Raising a lower bound with cutting planes, one fixed square at a time: one C=C bond of 2-azabutadiene with its H5–C1–C2–N dihedral at 100°

2-azabutadiene (C₃H₅N, SMILES C=CN=C, with its heavy atoms numbered from the left), turned about its C1–C2 bond so that the dihedral H5–C1–C2–N is 100° (from 172°). Bond lengths in Å: C1–C2 1.33. We keep 4 electrons in 4 atom-centred combinations of RHF/6-31G orbitals, and freeze the other 26. They are 1 = sp(C1→C2), 2 = sp(C2→C1), 3 = p(C1), 4 = p(C2).

Let a_p and b_p remove an up and a down electron from orbital p, and E_pq = a_p†a_q + b_p†b_q. Then H = Σ h_pq E_pq + ½ Σ (pq|rs) (E_pq E_rs − δ_qr E_ps) is defined by these rounded integrals, with h_pq = h_qp and (pq|rs) = (qp|rs) = (rs|pq). Any others are set to zero. That can drop small repulsion integrals, apart from their mean field, which we add to h. With that and the rounding, this H is only a model of the active space. Energies are in millihartree.
h11 = −1924, h22 = −1944, h33 = −1640, h44 = −1597, h12 = −664, h13 = 1, h14 = −9, h23 = −2, h24 = 6, h34 = −107
(11|11) = 827, (11|22) = 551, (11|33) = 594, (11|44) = 404, (22|22) = 851, (22|33) = 399, (22|44) = 626, (33|33) = 566, (33|44) = 326, (44|44) = 607
(12|12) = 15, (13|13) = 70, (14|14) = 3, (23|23) = 3, (24|24) = 77, (34|34) = 5
(11|12) = 25, (11|13) = 2, (11|14) = 2, (11|34) = −9, (22|12) = 24, (22|23) = −2, (22|34) = −11, (33|12) = 3, (33|13) = 3, (33|14) = 2, (33|34) = −10, (44|12) = 3, (44|13) = 2, (44|24) = −2, (44|34) = −15
(12|34) = 5, (13|14) = 4, (13|23) = 5, (13|24) = 19, (14|23) = 2, (14|24) = 4, (23|24) = 4

E₀ is the lowest energy of this finite-basis H for N↑ = 2 up and N↓ = 2 down electrons. Write u_p = a_p†a_p and d_p = b_p†b_p for the occupations. ⟨H⟩ is linear in the moments, the expectation values of normal-ordered products, which make up the reduced density matrices (RDMs). As H is real, we can take the state to be real, so that a product and its adjoint have the same moment. We also average every state over exchanging up and down, so that ⟨d1⟩ = ⟨u1⟩ and so on. Minimizing ⟨H⟩ over all values of the moments that meet a chosen set of necessary conditions is a semidefinite program, and gives a lower bound (the variational 2-RDM method, or bootstrap).

The N-representability conditions that we impose are:
- Sum rules: ⟨(N↑ − 2)X⟩ = ⟨(N↓ − 2)X⟩ = 0, where X is 1, a_p†a_q or b_p†b_q.
- The square O†O has ⟨O†O⟩ ≥ 0 for every real combination O of the operators in a chosen basis, so that their moment matrix ⟨A†B⟩ is positive semidefinite. It has a block for each way of changing N↑ and N↓, up to exchanging them: a†a (with b†b and 1), a†b, aa, ba, a†a†, a†b†, a and a†. Complete blocks give the P (pair), Q (hole pair) and G (particle–hole) conditions.

For a cubic operator O, the three-body terms cancel in the anticommutator {O†, O} = O†O + OO†, which we take as its square. So ⟨{O†, O}⟩ ≥ 0 is one more condition on the same moments (Erdahl). Cubic operators in the basis get blocks of their own, with entries ⟨{A†, B}⟩. The blocks are a†aa (with b†ba) and b†aa, which if complete give the T2 condition, and aaa and baa, which give T1.

This H is small enough to diagonalize, so we do that first. To make a trial state, we take the main kets of the exact lowest state, and optimize and round their amplitudes. This trial state, which we don't normalize, gives an upper bound. In its kets, pq creates the singlet pair a_p†b_q† + a_q†b_p†, and pp creates a_p†b_p†.
ψ = 200|12 34⟩ + 177|22 33⟩ + 172|11 34⟩ + 171|22 34⟩ + 161|12 33⟩ + 117|11 33⟩ + 115|11 44⟩ + 105|12 44⟩ + 77|22 44⟩ + 15|13 24⟩ − 9|11 22⟩ − 9|33 44⟩
Its energy is U ≈ −5607.131, and its correlation energy, counted from the determinant of its most occupied natural orbitals, is 47. The orbitals hold 0.98, 1.02, 1.14 and 0.86 electrons. By the gap we mean U minus the lower bound, and by a gain or loss a rise or fall of the lower bound. We also use E₀ to judge our progress and decide when to stop.

We start with every linear and quadratic operator in the basis. The bound is then −5608.457.

Instead of enlarging the basis, we now add cutting planes: single conditions ⟨{O†, O}⟩ ≥ 0, in which O has up to 5 terms with fixed coefficients. The most violated cut on a few operators is the lowest eigenvector of their moment matrix at the minimizer. We also try 1 − θ times that matrix plus θ times the trial state's, which favours an O that nearly annihilates ψ. The eigenvectors are scaled and rounded to integers.

If the square averages to −v at the minimizer and to s in ψ, then moving the minimizer a fraction v/(v + s) of the way to ψ satisfies the cut. So its gain has the ceiling gap × v/(v + s). At each step we search the cubic operators for small sets that give a violated cut, and shortlist up to ten by cheap estimates that use ψ. We make their cuts for θ = 0, 0.5, 0.8 and 0.95, and discard any that the minimizer satisfies. We try the rest by solving again, and keep the best. Those that we show or work through are picked afterwards: the winner, and a random sample that favours cuts from the same set. Choices are made before rounding, and ties or very near ties are broken arbitrarily. Gains, losses and computed bounds follow from the rounded gaps, so a very small gain or loss shows as zero. Moments, matrix entries, weights and other diagnostics are each rounded from unrounded values, so they can disagree in the last digits, or show as zero when small. Numbers are computed in floating point unless they are called proved. Proved bounds are rounded outwards, and the windows between them come from the printed numbers, as do percentages. By the minimizer we mean the optimal moments, taken near their analytic centre if they aren't unique.

The dual solution is a certificate: it writes ⟨H⟩ as the bound plus nonnegative terms, such as weighted squares. A term's slack is its value in ψ, so the slacks add up to the gap and show where the bound, or ψ, falls short. In a tight certificate, an operator's square can therefore have a large weight only if the operator nearly annihilates ψ. A certificate's split into squares isn't unique, so squares that we quote in different places can come from different splits.

Step 1. The gap is 1.326. We try 20 cuts, and show 4.
Terms with most slack, taking at most one from each block: the square of u4 + d4 + 0.99 u2 − 1.96 + … with weight 262 has 0.32; the square of b2a1 − b1a2 + 0.44 b4a3 − 0.44 b3a4 + … with weight 138 has 0.09; the square of a2†b2 + 0.93 a1†b1 + 0.72 a3†b4 + 0.7 a4†b4 + … with weight 77 has 0.09.
The minimizer has ⟨u3d3⟩ = 0.2361 (0.2395 in ψ) and ⟨a1†b2†b1a2⟩ = 0.2764 (0.2741 in ψ; coefficient 30 in ⟨H⟩, counting every term with this moment). For A = b3a4a3, B = b2a3a1 and C = b1a3a2,
⟨{A†, A}⟩ = 1 − 2⟨u3⟩ − ⟨u4⟩ + ⟨u3u4⟩ + ⟨u3d3⟩ + ⟨u3d4⟩ = 0.00002
⟨{A†, B}⟩ = −⟨a1†b2†b3a4⟩ = −0.0095, ⟨{B†, B}⟩ = 1 − ⟨u1⟩ − ⟨u2⟩ − ⟨u3⟩ + ⟨u1u3⟩ + ⟨u1d2⟩ + ⟨u2d3⟩ = 0.2953
⟨{A†, C}⟩ = −⟨a1†b2†b4a3⟩ = −0.00802, ⟨{B†, C}⟩ = ⟨a1†b2†b1a2⟩ = 0.2764, ⟨{C†, C}⟩ = 1 − ⟨u1⟩ − ⟨u2⟩ − ⟨u3⟩ + ⟨u1d2⟩ + ⟨u1d3⟩ + ⟨u2u3⟩ = 0.2588
In ψ, these entries are 0.0004; −0.008894, 0.288915; −0.008227, 0.274092, 0.26038.
θ | O | ⟨{O†, O}⟩ | in ψ | ceiling | gain
0 | 2A + B − C | −0.0045 | 0.00004 | 1.31 | 0.241
0.95 | 5A + 3B − 3C | −0.032 | 0 | 1.33 | 0.242
0 | 2 b3†a2a1 − b1†a4a1 − b2†a4a2 | −0.0045 | 0.00004 | 1.31 | 0.241
0.95 | 22 b2†a2a1 − 17 b2†a4a3 − 11 b3†a4a2 − 10 b4†a3a2 − 4 b3†a4a1 | −1.8 | <0.01 | 1.33 | 0.298
We keep the square of 22 b2†a2a1 − 17 b2†a4a3 − 11 b3†a4a2 − 10 b4†a3a2 − 4 b3†a4a1. To see why b3†a4a2 and b4†a3a2 go together, note that b3†a4a2|12 44⟩ = −b4†a3a2|12 33⟩. These kets have amplitudes 105 and 161 in ψ, so they cancel in b3†a4a2 + 0.65 b4†a3a2. Its square averages to 0.029 in ψ, against 0.14 for b3†a4a2 alone.

Step 2. The gap is 1.028. We try 28 cuts, and show 6.
Slack in each block or other part of the certificate, leaving out any that rounds to zero: a†a 0.75, a†b 0.05, aa 0.04, ba 0.10, a†a† 0.04, a†b† 0.05.
The minimizer has ⟨u1d1⟩ = 0.2115 (0.2129 in ψ). For A = b1a2a1 and B = b1a4a3,
⟨{A†, A}⟩ = 1 − 2⟨u1⟩ − ⟨u2⟩ + ⟨u1u2⟩ + ⟨u1d1⟩ + ⟨u1d2⟩ = 0.000007
⟨{A†, B}⟩ = ⟨a1†a2†a4a3⟩ = −0.000515, ⟨{B†, B}⟩ = 1 − ⟨u1⟩ − ⟨u3⟩ − ⟨u4⟩ + ⟨u1d3⟩ + ⟨u1d4⟩ + ⟨u3u4⟩ = 0.00104
In ψ, these entries are 0.00040; −0.000667, 0.001112.
θ | O | ⟨{O†, O}⟩ | in ψ | ceiling | gain
0 | 2A + B | −0.0010 | 0.00004 | 0.99 | 0.073
0.8 | 5A + 3B | −0.0059 | 0 | 1.03 | 0.080
0 | 17 b4†a2a1 − 14 b2†a4a1 − 11 b1†a4a2 − 4 b1†a3a1 + b1†a3a2 | −0.41 | 0.023 | 0.97 | 0.213
0.8 | 12 b1†a4a3 − 9 b3†a4a1 − 4 b4†a3a1 − 4 b4†a4a2 + 2 b4†a4a1 | −0.30 | 0.006 | 1.01 | 0.320
0.5 | 11 b1a2a1 − 9 b3a3a2 + 4 b4a3a1 + 4 b4a4a2 + 2 b4a3a2 | −0.28 | 0.008 | 1.00 | 0.319
0.95 | 32 b4a4a3 − 15 b2a3a2 + 12 b1a3a1 + 4 b2a4a1 + b1a4a1 | −0.88 | 0.026 | 1.00 | 0.150
We keep the square of 12 b1†a4a3 − 9 b3†a4a1 − 4 b4†a3a1 − 4 b4†a4a2 + 2 b4†a4a1. Note that (b3†a4a1)†|22 33⟩ = −(b4†a4a2)†|12 34⟩. These kets have amplitudes 177 and 200 in ψ, so they cancel in the adjoint of b3†a4a1 + 0.89 b4†a4a2. Its square averages to 0.015 in ψ, against 0.20 for b3†a4a1 alone.

Step 3. The gap is 0.708. We try 30 cuts, and show 9.
Slack by part: a†a 0.51, a†b 0.03, aa 0.03, ba 0.08, a†a† 0.03, a†b† 0.02, cuts 0.01.
The minimizer has ⟨a1†b2†b4a3⟩ = 0.004 (0.008 in ψ; coefficient 76 in ⟨H⟩) and ⟨u4d4⟩ = 0.098 (0.102 in ψ). For A = b4a4a3, B = b2a4a1 and C = b1a4a2,
⟨{A†, A}⟩ = 1 − ⟨u3⟩ − 2⟨u4⟩ + ⟨u3u4⟩ + ⟨u3d4⟩ + ⟨u4d4⟩ = 0.00001
⟨{A†, B}⟩ = ⟨a1†b2†b4a3⟩ = 0.00437, ⟨{B†, B}⟩ = 1 − ⟨u1⟩ − ⟨u2⟩ − ⟨u4⟩ + ⟨u1u4⟩ + ⟨u1d2⟩ + ⟨u2d4⟩ = 0.26158
⟨{A†, C}⟩ = ⟨a1†b2†b3a4⟩ = 0.004872, ⟨{B†, C}⟩ = ⟨a1†b2†b1a2⟩ = 0.27587, ⟨{C†, C}⟩ = 1 − ⟨u1⟩ − ⟨u2⟩ − ⟨u4⟩ + ⟨u1d2⟩ + ⟨u1d4⟩ + ⟨u2u4⟩ = 0.29075
In ψ, these entries are 0.00040; 0.008227, 0.260381; 0.008894, 0.274092, 0.288915.
θ | O | ⟨{O†, O}⟩ | in ψ | ceiling | gain
0 | 30A + 23B − 22C | −0.47 | 0.17 | 0.52 | 0.071
0.5 | 10A + 7B − 7C | −0.040 | 0.0011 | 0.69 | 0.052
0.8 | 5A + 3B − 3C | −0.0095 | 0 | 0.71 | 0.057
0 | 12 b2†b4a4 + 10 a2†a4a3 + 7 b1†b4a3 − 3 b2†b3a3 + 3 b2†b3a4 | −0.32 | 0.18 | 0.45 | 0.074
0.5 | 10 b4†a2a1 + 7 b1†a3a1 + 7 b2†a3a2 | −0.040 | 0.0011 | 0.69 | 0.052
0.5 | 2 b2†a4a3 + b2†a2a1 | −0.00083 | 0.000044 | 0.67 | 0.057
0.95 | 38 b2†a2a1 + 30 b3†a4a1 − 27 b3†a3a2 − 15 b4†a3a2 − 8 b3†a4a2 | −3.1 | 0.01 | 0.71 | 0.095
0.8 | 28 b3†a4a1 − 23 b3†a3a2 + 16 b2†a2a1 − 7 b4†a3a2 | −1.2 | 0.02 | 0.70 | 0.074
0.5 | 15 b2a4a3 + 13 b3a3a2 − 12 b3a4a1 − 7 b4a4a1 + 4 b3a3a1 | −0.58 | 0.019 | 0.69 | 0.091
We keep the square of 38 b2†a2a1 + 30 b3†a4a1 − 27 b3†a3a2 − 15 b4†a3a2 − 8 b3†a4a2. Note that (b3†a4a1)†|22 33⟩ = (b3†a3a2)†|12 34⟩. These kets have amplitudes 177 and 200 in ψ, so they cancel in the adjoint of b3†a4a1 − 0.89 b3†a3a2. Its square averages to 0.012 in ψ, against 0.20 for b3†a4a1 alone.

Step 4. The gap is 0.613. We try 15 cuts, and show 5.
The minimizer has ⟨a1†b2†b4a3⟩ = 0.0048 (0.0082 in ψ; coefficient 76 in ⟨H⟩) and ⟨u4d4⟩ = 0.0989 (0.1020 in ψ). For A = b4a4a3, B = b2a4a1 and C = b1a4a2,
⟨{A†, A}⟩ = 1 − ⟨u3⟩ − 2⟨u4⟩ + ⟨u3u4⟩ + ⟨u3d4⟩ + ⟨u4d4⟩ = −0.00006
⟨{A†, B}⟩ = ⟨a1†b2†b4a3⟩ = 0.00476, ⟨{B†, B}⟩ = 1 − ⟨u1⟩ − ⟨u2⟩ − ⟨u4⟩ + ⟨u1u4⟩ + ⟨u1d2⟩ + ⟨u2d4⟩ = 0.2616
⟨{A†, C}⟩ = ⟨a1†b2†b3a4⟩ = 0.00537, ⟨{B†, C}⟩ = ⟨a1†b2†b1a2⟩ = 0.27541, ⟨{C†, C}⟩ = 1 − ⟨u1⟩ − ⟨u2⟩ − ⟨u4⟩ + ⟨u1d2⟩ + ⟨u1d4⟩ + ⟨u2u4⟩ = 0.2902
In ψ, these entries are 0.00040; 0.008227, 0.26038; 0.008894, 0.274092, 0.288915.
θ | O | ⟨{O†, O}⟩ | in ψ | ceiling | gain
0 | 2A + B − C | −0.0017 | 0.00004 | 0.60 | 0.061
0.95 | 5A + 3B − 3C | −0.011 | 0 | 0.61 | 0.067
0.8 | 5 b2†a4a3 + 3 b2†a2a1 | −0.0067 | 0 | 0.61 | 0.085
0.95 | 5 b4†a2a1 + 3 b4†a4a3 | −0.0074 | 0 | 0.61 | 0.060
0.8 | 2 b4a4a3 + b4a2a1 | −0.0013 | 0.00004 | 0.59 | 0.054
We keep the square of 5 b2†a4a3 + 3 b2†a2a1.

Step 5. The gap is 0.528. We try 26 cuts, and show 8.
Terms with most slack: the square of u2 + d2 − 0.64 a2†a1 − 1.04 + … with weight 319 has 0.17.
The minimizer has ⟨u1d2⟩ = 0.2764 (0.2748 in ψ). For A = b1†a2a1, B = b2†a2a1, C = b4†a3a1 and D = b3†a3a2,
⟨{A†, A}⟩ = ⟨u1⟩ + ⟨u1u2⟩ − ⟨u1d1⟩ − ⟨u1d2⟩ = 0.00047
⟨{A†, B}⟩ = ⟨a1†a2⟩ − ⟨d1a1†a2⟩ − ⟨d2a1†a2⟩ = 0.00014, ⟨{B†, B}⟩ = ⟨u2⟩ + ⟨u1u2⟩ − ⟨u1d2⟩ − ⟨u2d2⟩ = 0.0005
⟨{A†, C}⟩ = −⟨a1†b3†b2a4⟩ = 0.00654, ⟨{B†, C}⟩ = −⟨a2†b3†b2a4⟩ = 0.00203, ⟨{C†, C}⟩ = ⟨u4⟩ + ⟨u1u3⟩ − ⟨u1d4⟩ − ⟨u3d4⟩ = 0.1380
⟨{A†, D}⟩ = ⟨a1†b3†b1a3⟩ = −0.01263, ⟨{B†, D}⟩ = ⟨a1†b3†b2a3⟩ = 0.0001, ⟨{C†, D}⟩ = −⟨a1†b3†b4a2⟩ = −0.2004, ⟨{D†, D}⟩ = ⟨u3⟩ + ⟨u2u3⟩ − ⟨u2d3⟩ − ⟨u3d3⟩ = 0.316
In ψ, these entries are 0.001112; 0, 0.00111; 0.00719, 0.002075, 0.13974; −0.01371, 0.00004, −0.2013, 0.31443.
θ | O | ⟨{O†, O}⟩ | in ψ | ceiling | gain
0 | 15A − 10B + 4C + 3D | −0.16 | 0.056 | 0.39 | 0.034
0.5 | 19A − 11B + 5C + 4D | −0.25 | 0.059 | 0.43 | 0.034
0.8 | 18A − 10B + 5C + 4D | −0.21 | 0.053 | 0.42 | 0.031
0.8 | 27 b1†a3a1 + 24 b2†a4a1 + 20 b2†a3a2 + 19 b1†a4a2 + 2 b2†a3a1 | −1.5 | 0.02 | 0.52 | 0.060
0.95 | 40 b2†a3a2 + 38 b1†a3a1 + 12 b4†a4a3 + 11 b1†a4a2 + 10 b2†a4a1 | −1.9 | 0.11 | 0.50 | 0.045
0.8 | 27 b1a4a2 − 24 b2a3a2 − 20 b2a4a1 + 19 b1a3a1 + 2 b2a4a2 | −1.5 | 0.02 | 0.52 | 0.060
0.95 | 28 b4a3a2 − 28 b2a4a3 − 17 b3a4a2 − 14 b3a3a1 + 2 b3a4a1 | −1.2 | 0.03 | 0.52 | 0.033
0.5 | 19 b1a4a3 − 11 b2a4a3 − 5 b4a4a2 + 4 b3a4a1 | −0.25 | 0.059 | 0.43 | 0.034
We keep the square of 27 b1†a3a1 + 24 b2†a4a1 + 20 b2†a3a2 + 19 b1†a4a2 + 2 b2†a3a1. Note that (b1†a4a2)†|11 34⟩ = −(b2†a4a1)†|22 34⟩. These kets have amplitudes 172 and 171 in ψ, so they cancel in the adjoint of b1†a4a2 + b2†a4a1. Its square averages to 0.012 in ψ, against 0.19 for b1†a4a2 alone.

Step 6. The gap is 0.468. We try 18 cuts, and show 7.
Slack by part: a†a 0.333, a†b 0.029, aa 0.004, ba 0.045, a†a† 0.004, a†b† 0.042, cuts 0.011.
The minimizer has ⟨a1†b2†b4a3⟩ = 0.004 (0.008 in ψ; coefficient 76 in ⟨H⟩). For A = b3a4a3, B = b2a3a1 and C = b1a3a2,
⟨{A†, A}⟩ = 1 − 2⟨u3⟩ − ⟨u4⟩ + ⟨u3u4⟩ + ⟨u3d3⟩ + ⟨u3d4⟩ = 0.00004
⟨{A†, B}⟩ = −⟨a1†b2†b3a4⟩ = −0.00452, ⟨{B†, B}⟩ = 1 − ⟨u1⟩ − ⟨u2⟩ − ⟨u3⟩ + ⟨u1u3⟩ + ⟨u1d2⟩ + ⟨u2d3⟩ = 0.2905
⟨{A†, C}⟩ = −⟨a1†b2†b4a3⟩ = −0.00392, ⟨{B†, C}⟩ = ⟨a1†b2†b1a2⟩ = 0.27515, ⟨{C†, C}⟩ = 1 − ⟨u1⟩ − ⟨u2⟩ − ⟨u3⟩ + ⟨u1d2⟩ + ⟨u1d3⟩ + ⟨u2u3⟩ = 0.26087
In ψ, these entries are 0.00040; −0.008894, 0.288915; −0.008227, 0.274092, 0.260381.
θ | O | ⟨{O†, O}⟩ | in ψ | ceiling | gain
0 | 40A + 21B − 21C | −0.47 | 0.010 | 0.46 | 0.023
0.5 | 2A + B − C | −0.0012 | 0.00004 | 0.45 | 0.023
0.8 | 5A + 3B − 3C | −0.0074 | 0 | 0.47 | 0.024
0.5 | 40 b3†a2a1 − 23 b1†a4a1 − 23 b2†a4a2 − 2 b3†a3a1 − 2 b4†a3a2 | −0.57 | 0.12 | 0.39 | 0.034
0 | 40 b3†a2a1 − 23 b1†a4a1 − 22 b2†a4a2 + b3†a3a2 | −0.65 | 0.63 | 0.238 | 0.026
0.8 | 40 b3†a4a1 − 30 b3†a3a2 − 15 b2†a2a1 + 9 b3†a4a2 | −0.93 | 0.017 | 0.46 | 0.007
0.5 | 40 b3a4a3 + 23 b2a3a1 − 23 b1a3a2 − 2 b4a4a1 + 2 b3a4a2 | −0.57 | 0.12 | 0.39 | 0.034
We keep the square of 40 b3†a2a1 − 23 b1†a4a1 − 23 b2†a4a2 − 2 b3†a3a1 − 2 b4†a3a2. Note that (b1†a4a1)†|12 34⟩ = −(b2†a4a2)†|12 34⟩ and (b1†a4a1)†|13 24⟩ = (b2†a4a2)†|12 34⟩. In ψ, |12 34⟩ and |13 24⟩ have amplitudes 200 and 15, so they cancel in the adjoint of b1†a4a1 + 0.93 b2†a4a2. Its square averages to 0.0005 in ψ, against 0.26 for b1†a4a1 alone.

Step 7. The gap is 0.434. We try 15 cuts, and show 5.
The minimizer has ⟨u3d4⟩ = 0.3304 (0.3289 in ψ). For A = b3†a4a3, B = b1†a4a1, C = b1†a3a2, D = b2†a3a2 and F = b3†a4a1,
⟨{A†, A}⟩ = ⟨u3⟩ + ⟨u3u4⟩ − ⟨u3d3⟩ − ⟨u3d4⟩ = 0.000685
⟨{A†, B}⟩ = −⟨a1†b3†b1a3⟩ = 0.01238, ⟨{B†, B}⟩ = ⟨u1⟩ + ⟨u1u4⟩ − ⟨u1d1⟩ − ⟨u1d4⟩ = 0.2616
⟨{A†, C}⟩ = ⟨a1†b4†b2a3⟩ = 0.00959, ⟨{B†, C}⟩ = ⟨a1†a4†a3a2⟩ = 0.2469, ⟨{C†, C}⟩ = ⟨u1⟩ − ⟨u1d2⟩ − ⟨u1d3⟩ + ⟨u2u3⟩ = 0.2557
⟨{A†, D}⟩ = ⟨a2†b3†b2a4⟩ = −0.00204, ⟨{B†, D}⟩ = 0, ⟨{C†, D}⟩ = ⟨a1†a2⟩ − ⟨d2a1†a2⟩ − ⟨d3a1†a2⟩ = −0.0408, ⟨{D†, D}⟩ = ⟨u2⟩ + ⟨u2u3⟩ − ⟨u2d2⟩ − ⟨u2d3⟩ = 0.26
⟨{A†, F}⟩ = ⟨u4a1†a3⟩ − ⟨d3a1†a3⟩ = −0.00377, ⟨{B†, F}⟩ = ⟨a1†a3⟩ − ⟨d1a1†a3⟩ − ⟨d4a1†a3⟩ = 0.0007, ⟨{C†, F}⟩ = 0, ⟨{D†, F}⟩ = 0, ⟨{F†, F}⟩ = ⟨u3⟩ + ⟨u1u4⟩ − ⟨u1d3⟩ − ⟨u3d4⟩ = 0.20
In ψ, these entries are 0.001112; 0.01371, 0.26038; 0.01082, 0.24623, 0.2554; −0.00208, 0, −0.0401, 0.26; 0, 0, 0, 0, 0.20.
θ | O | ⟨{O†, O}⟩ | in ψ | ceiling | gain
0 | 40A − 7B + 6C + D + F | −0.45 | 0.38 | 0.235 | 0.013
0.5 | 40A − 8B + 6C + D | −0.37 | 0.031 | 0.40 | 0.008
0.5 | 32 b4†a3a2 + 21 b3†a3a1 + 8 b3†a4a1 + 7 b3†a4a2 | −0.65 | 0.065 | 0.39 | 0.010
0.5 | 40 b3a2a1 − 8 b1a3a2 + 6 b1a4a1 + b2a4a1 | −0.37 | 0.031 | 0.40 | 0.008
0.8 | 24 b4a4a1 − 16 b3a4a2 + 6 b3a3a2 − 5 b3a3a1 | −0.36 | 0.042 | 0.39 | 0.010
We keep the square of 40 b3†a4a3 − 7 b1†a4a1 + 6 b1†a3a2 + b2†a3a2 + b3†a4a1.

Step 8. The gap is 0.421. We try 18 cuts, and show 7.
The minimizer has ⟨u3d4⟩ = 0.3304 (0.3289 in ψ). For A = b3†a4a1, B = b3†a3a2, C = b2†a2a1 and D = b3†a4a2,
⟨{A†, A}⟩ = ⟨u3⟩ + ⟨u1u4⟩ − ⟨u1d3⟩ − ⟨u3d4⟩ = 0.20100
⟨{A†, B}⟩ = ⟨a1†a4†a3a2⟩ = 0.246875, ⟨{B†, B}⟩ = ⟨u3⟩ + ⟨u2u3⟩ − ⟨u2d3⟩ − ⟨u3d3⟩ = 0.31612
⟨{A†, C}⟩ = −⟨a2†b3†b2a4⟩ = 0.00206, ⟨{B†, C}⟩ = ⟨a1†b3†b2a3⟩ = −0.00001, ⟨{C†, C}⟩ = ⟨u2⟩ + ⟨u1u2⟩ − ⟨u1d2⟩ − ⟨u2d2⟩ = 0.0009
⟨{A†, D}⟩ = ⟨u4a1†a2⟩ − ⟨d3a1†a2⟩ = −0.0681, ⟨{B†, D}⟩ = ⟨u2a3†a4⟩ − ⟨d3a3†a4⟩ = −0.04382, ⟨{C†, D}⟩ = ⟨a1†b3†b2a4⟩ = −0.0065, ⟨{D†, D}⟩ = ⟨u3⟩ + ⟨u2u4⟩ − ⟨u2d3⟩ − ⟨u3d4⟩ = 0.1376
In ψ, these entries are 0.201346; 0.2462275, 0.314433; 0.002075, 0.000037, 0.00111; −0.067133, −0.04278, −0.00719, 0.13974.
θ | O | ⟨{O†, O}⟩ | in ψ | ceiling | gain
0 | 8A − 6B − 3C + 2D | −0.046 | 0.0033 | 0.39 | 0.017
0.5 | 35A − 26B − 13C + 8D | −0.87 | 0.037 | 0.40 | 0.017
0.8 | 40A − 30B − 14C + 9D | −1.1 | 0.02 | 0.41 | 0.017
0.5 | 39 b4†a3a2 − 29 b4†a4a1 − 14 b1†a2a1 − 9 b4†a3a1 | −1.0 | 0.04 | 0.40 | 0.015
0.8 | 23 b3†a4a1 + 14 b4†a4a2 − 12 b2†a2a1 + 6 b3†a4a2 + 4 b4†a3a1 | −0.46 | 0.001 | 0.42 | 0.019
0 | 11 b3a3a2 − 6 b4a3a1 − 6 b2a4a3 − 3 b3a3a1 − 3 b4a4a2 | −0.11 | 0.008 | 0.39 | 0.016
0.95 | 40 b3a3a2 − 30 b3a4a1 − 14 b2a4a3 − 9 b3a3a1 | −1.1 | 0.02 | 0.41 | 0.017
We keep the square of 23 b3†a4a1 + 14 b4†a4a2 − 12 b2†a2a1 + 6 b3†a4a2 + 4 b4†a3a1.

Step 9. The gap is 0.402. We try 26 cuts, and show 8.
The minimizer has ⟨a1†b1†b4a4⟩ = −0.0025 (−0.0043 in ψ; coefficient 6 in ⟨H⟩) and ⟨a1†a2†a4a3⟩ = −0.00037 (−0.00067 in ψ; coefficient 68 in ⟨H⟩). For A = b1†a4a3, B = b1†a2a1, C = b4†a3a1, D = b3†a3a2 and F = b4†a4a1,
⟨{A†, A}⟩ = ⟨u1⟩ − ⟨u1d3⟩ − ⟨u1d4⟩ + ⟨u3u4⟩ = 0.000088
⟨{A†, B}⟩ = ⟨a1†a2†a4a3⟩ = −0.000374, ⟨{B†, B}⟩ = ⟨u1⟩ + ⟨u1u2⟩ − ⟨u1d1⟩ − ⟨u1d2⟩ = 0.00094
⟨{A†, C}⟩ = ⟨a1†b1†b4a4⟩ = −0.002496, ⟨{B†, C}⟩ = −⟨a1†b3†b2a4⟩ = 0.00667, ⟨{C†, C}⟩ = ⟨u4⟩ + ⟨u1u3⟩ − ⟨u1d4⟩ − ⟨u3d4⟩ = 0.13806
⟨{A†, D}⟩ = ⟨a1†b2†b4a3⟩ = 0.005165, ⟨{B†, D}⟩ = ⟨a1†b3†b1a3⟩ = −0.013044, ⟨{C†, D}⟩ = −⟨a1†b3†b4a2⟩ = −0.19993, ⟨{D†, D}⟩ = ⟨u3⟩ + ⟨u2u3⟩ − ⟨u2d3⟩ − ⟨u3d3⟩ = 0.3154
⟨{A†, F}⟩ = −⟨a1†b1†b4a3⟩ = −0.000585, ⟨{B†, F}⟩ = −⟨a1†b4†b2a4⟩ = 0.00005, ⟨{C†, F}⟩ = ⟨u1a3†a4⟩ − ⟨d4a3†a4⟩ = 0.0440, ⟨{D†, F}⟩ = 0, ⟨{F†, F}⟩ = ⟨u4⟩ + ⟨u1u4⟩ − ⟨u1d4⟩ − ⟨u4d4⟩ = 0.315
In ψ, these entries are 0.0004002; −0.000667, 0.001112; −0.0043135, 0.007189, 0.13974; 0.008227, −0.013711, −0.201299, 0.314433; −0.00002, 0.00004, 0.04278, 0, 0.3144.
θ | O | ⟨{O†, O}⟩ | in ψ | ceiling | gain
0 | 21A − 15B − 8C − 6D + F | −0.14 | 0.047 | 0.30 | 0.018
0.5 | 33A − 24B − 13C − 10D + 2F | −0.36 | 0.057 | 0.35 | 0.019
0.8 | 38A − 24B − 14C − 11D + 2F | −0.37 | 0.029 | 0.37 | 0.016
0.95 | 40A + 9B − 5C − 4D + F | −0.038 | 0.041 | 0.193 | 0.000
0.8 | 40 b3†a2a1 + 33 b3†a4a3 − 3 b1†a3a2 − 3 b2†a3a1 | −0.13 | 0.006 | 0.38 | 0.005
0.5 | 40 b1†a4a3 − 7 b4†a3a1 − 5 b3†a3a2 + b4†a4a1 | −0.22 | 0.10 | 0.276 | 0.011
0.8 | 20 b2†a2a1 − 16 b4†a4a1 − 9 b3†a3a1 − 9 b3†a4a2 + b4†a4a2 | −0.17 | 0.016 | 0.37 | 0.007
0.95 | 40 b3a4a3 + 26 b3a2a1 − b1a4a1 + b2a4a2 | −0.088 | 0.0024 | 0.39 | 0.003
We keep the square of 33 b1†a4a3 − 24 b1†a2a1 − 13 b4†a3a1 − 10 b3†a3a2 + 2 b4†a4a1.

Step 10. The gap is 0.383. We try 13 cuts, and show 7.
Terms with most slack: the square of u2 + d2 − 0.68 a2†a1 − 0.99 + … with weight 284 has 0.16; the square of b3†a4a3 − 0.17 b1†a4a1 + 0.15 b1†a3a2 + 0.03 b2†a3a2 + … with weight 137 has 0.032.
The minimizer has ⟨u3d4⟩ = 0.3306 (0.3289 in ψ). For A = b3†a4a1, B = b2†a2a1, C = b4†a4a2, D = b3†a3a1 and F = b4†a3a1,
⟨{A†, A}⟩ = ⟨u3⟩ + ⟨u1u4⟩ − ⟨u1d3⟩ − ⟨u3d4⟩ = 0.20035
⟨{A†, B}⟩ = −⟨a2†b3†b2a4⟩ = 0.00190, ⟨{B†, B}⟩ = ⟨u2⟩ + ⟨u1u2⟩ − ⟨u1d2⟩ − ⟨u2d2⟩ = 0.00107
⟨{A†, C}⟩ = −⟨a1†b4†b3a2⟩ = −0.257328, ⟨{B†, C}⟩ = ⟨a1†b4†b2a4⟩ = −0.00001, ⟨{C†, C}⟩ = ⟨u4⟩ + ⟨u2u4⟩ − ⟨u2d4⟩ − ⟨u4d4⟩ = 0.34481
⟨{A†, D}⟩ = ⟨u1a3†a4⟩ − ⟨d3a3†a4⟩ = −0.05270, ⟨{B†, D}⟩ = −⟨a2†b3†b2a3⟩ = −0.01472, ⟨{C†, D}⟩ = 0, ⟨{D†, D}⟩ = ⟨u3⟩ + ⟨u1u3⟩ − ⟨u1d3⟩ − ⟨u3d3⟩ = 0.3448
⟨{A†, F}⟩ = −⟨a3†b3†b4a4⟩ = −0.14915, ⟨{B†, F}⟩ = −⟨a2†b3†b2a4⟩ = 0.00190, ⟨{C†, F}⟩ = ⟨a1†a3†a4a2⟩ = 0.20721, ⟨{D†, F}⟩ = ⟨a3†a4⟩ − ⟨d1a3†a4⟩ − ⟨d3a3†a4⟩ = −0.0447, ⟨{F†, F}⟩ = ⟨u4⟩ + ⟨u1u3⟩ − ⟨u1d4⟩ − ⟨u3d4⟩ = 0.1375
In ψ, these entries are 0.201346; 0.002075, 0.00111; −0.257048, −0.000037, 0.342967; −0.053578, −0.01482, 0, 0.34297; −0.15044, 0.002075, 0.20849, −0.04486, 0.13974.
θ | O | ⟨{O†, O}⟩ | in ψ | ceiling | gain
0 | 24A + 15B + 15C + 5D + 5F | −0.15 | 0.018 | 0.34 | 0.006
0.5 | 39A + 25C + 22B + 8D + 7F | −0.38 | 0.009 | 0.37 | 0.008
0.8 | 20A + 13C + 11B + 4D + 3F | −0.091 | 0.010 | 0.35 | 0.007
0.95 | 40A + 26C + 21B + 8D + 6F | −0.35 | 0.040 | 0.34 | 0.007
0 | 40 b1†a2a1 + 18 b3†a3a2 + 13 b4†a3a1 − 11 b3†a4a1 − b2†a4a2 | −0.16 | 0.49 | 0.094 | 0.004
0.95 | 15 b1a4a3 + 7 b3a4a1 − 5 b4a4a2 − 4 b3a3a2 | −0.0066 | 0.0078 | 0.176 | 0.000
0.8 | 20 b3a3a2 − 13 b4a3a1 + 11 b2a4a3 − 4 b3a4a2 − 3 b4a4a2 | −0.091 | 0.010 | 0.35 | 0.007
We keep the square of 39 b3†a4a1 + 25 b4†a4a2 + 22 b2†a2a1 + 8 b3†a3a1 + 7 b4†a3a1.

Step 11. The gap is 0.375. We try 20 cuts, and show 7.
The minimizer has ⟨u4d4⟩ = 0.1012 (0.1020 in ψ). For A = b4a4a3 and B = b4a2a1,
⟨{A†, A}⟩ = 1 − ⟨u3⟩ − 2⟨u4⟩ + ⟨u3u4⟩ + ⟨u3d4⟩ + ⟨u4d4⟩ = 0.0001404
⟨{A†, B}⟩ = ⟨a1†a2†a4a3⟩ = −0.0004777, ⟨{B†, B}⟩ = 1 − ⟨u1⟩ − ⟨u2⟩ − ⟨u4⟩ + ⟨u1u2⟩ + ⟨u1d4⟩ + ⟨u2d4⟩ = 0.001152
In ψ, these entries are 0.000400; −0.000667, 0.001112.
θ | O | ⟨{O†, O}⟩ | in ψ | ceiling | gain
0 | 5A + 2B | −0.0014 | 0.0011 | 0.210 | 0.001
0.5 | 2A + B | −0.00020 | 0.000044 | 0.31 | 0.002
0.8 | 7A + 4B | −0.0014 | 0.00004 | 0.36 | 0.001
0.5 | 26 b1†a4a1 − 24 b2†a4a1 + 23 b2†a4a2 − 17 b1†a4a2 − 9 b1†a3a1 | −0.56 | 0.007 | 0.37 | 0.003
0 | 40 b3†a4a3 − 12 b1†a3a2 − 12 b2†a3a1 + b3†a3a2 | −0.066 | 0.40 | 0.053 | 0.000
0 | 40 b3a2a1 − 12 b1a4a1 + 12 b2a4a2 + b3a4a1 | −0.066 | 0.40 | 0.053 | 0.000
0 | 24 b1a3a2 − 22 b2a3a2 − 21 b2a3a1 + 16 b1a3a1 + 8 b1a4a2 | −0.45 | 0.022 | 0.36 | 0.002
We keep the square of 26 b1†a4a1 − 24 b2†a4a1 + 23 b2†a4a2 − 17 b1†a4a2 − 9 b1†a3a1.

Steps 12 to 15, showing only what we keep:
step | gap | θ | O | ⟨{O†, O}⟩ | in ψ | ceiling | gain
12 | 0.372 | 0.5 | 40 b4†a2a1 + 20 b4†a4a3 + b4†a3a2 | −0.31 | 0.22 | 0.218 | 0.016
13 | 0.356 | 0.5 | 24 b2†a2a1 − 9 b1†a4a3 − 8 b3†a4a2 − 6 b4†a4a1 − b3†a4a1 | −0.19 | 0.004 | 0.35 | 0.013
14 | 0.343 | 0.5 | 24 b1†a2a1 + 10 b3†a3a2 − 8 b2†a2a1 + 8 b4†a3a1 − 5 b3†a4a1 | −0.14 | 0.007 | 0.33 | 0.010
15 | 0.333 | 0.8 | 40 b4†a2a1 + 24 b4†a4a3 − 4 b3†a4a1 − 3 b4†a4a2 + b4†a4a1 | −0.10 | 0.041 | 0.236 | 0.004

With 15 cuts, the bound is −5607.460 and the gap is 0.329. We stop here, because our limited search finds no candidate that gains much, though a wider one might. These are the cuts' weights in the final certificate, and what each is now worth:
step | gain when added | weight now | loss if removed now
1 | 0.298 | 0.44 | 0.232
2 | 0.320 | 0.47 | 0.023
3 | 0.095 | 0.053 | 0.016
4 | 0.085 | 18 | 0.038
5 | 0.060 | 0.027 | 0.009
6 | 0.034 | 0.085 | 0.038
7 | 0.013 | 0 | 0.000
8 | 0.019 | 0.21 | 0.047
9 | 0.019 | 0.13 | 0.031
10 | 0.008 | 0.044 | 0.011
11 | 0.003 | 0.012 | 0.003
12 | 0.016 | 0.13 | 0.012
13 | 0.013 | 0.12 | 0.009
14 | 0.010 | 0.10 | 0.009
15 | 0.004 | 0.085 | 0.004
Putting the cuts' terms into the basis instead (24 more operators), so that the solver can choose the coefficients, leaves a gap of 0.227.

Completing every cubic block would leave a gap of 0.026.

The sum-of-squares certificate for the conditions that we chose, rounded to rational numbers and verified in exact arithmetic, proves E₀ ≥ −5607.461.

With the trial state, we have proved −5607.461 ≤ E₀ ≤ −5607.131, a window of 0.330, or 0.70% of ψ's correlation energy. Our earlier diagonalization gave E₀ ≈ −5607.155, so the lower bound is off by 0.306 and the upper by 0.024.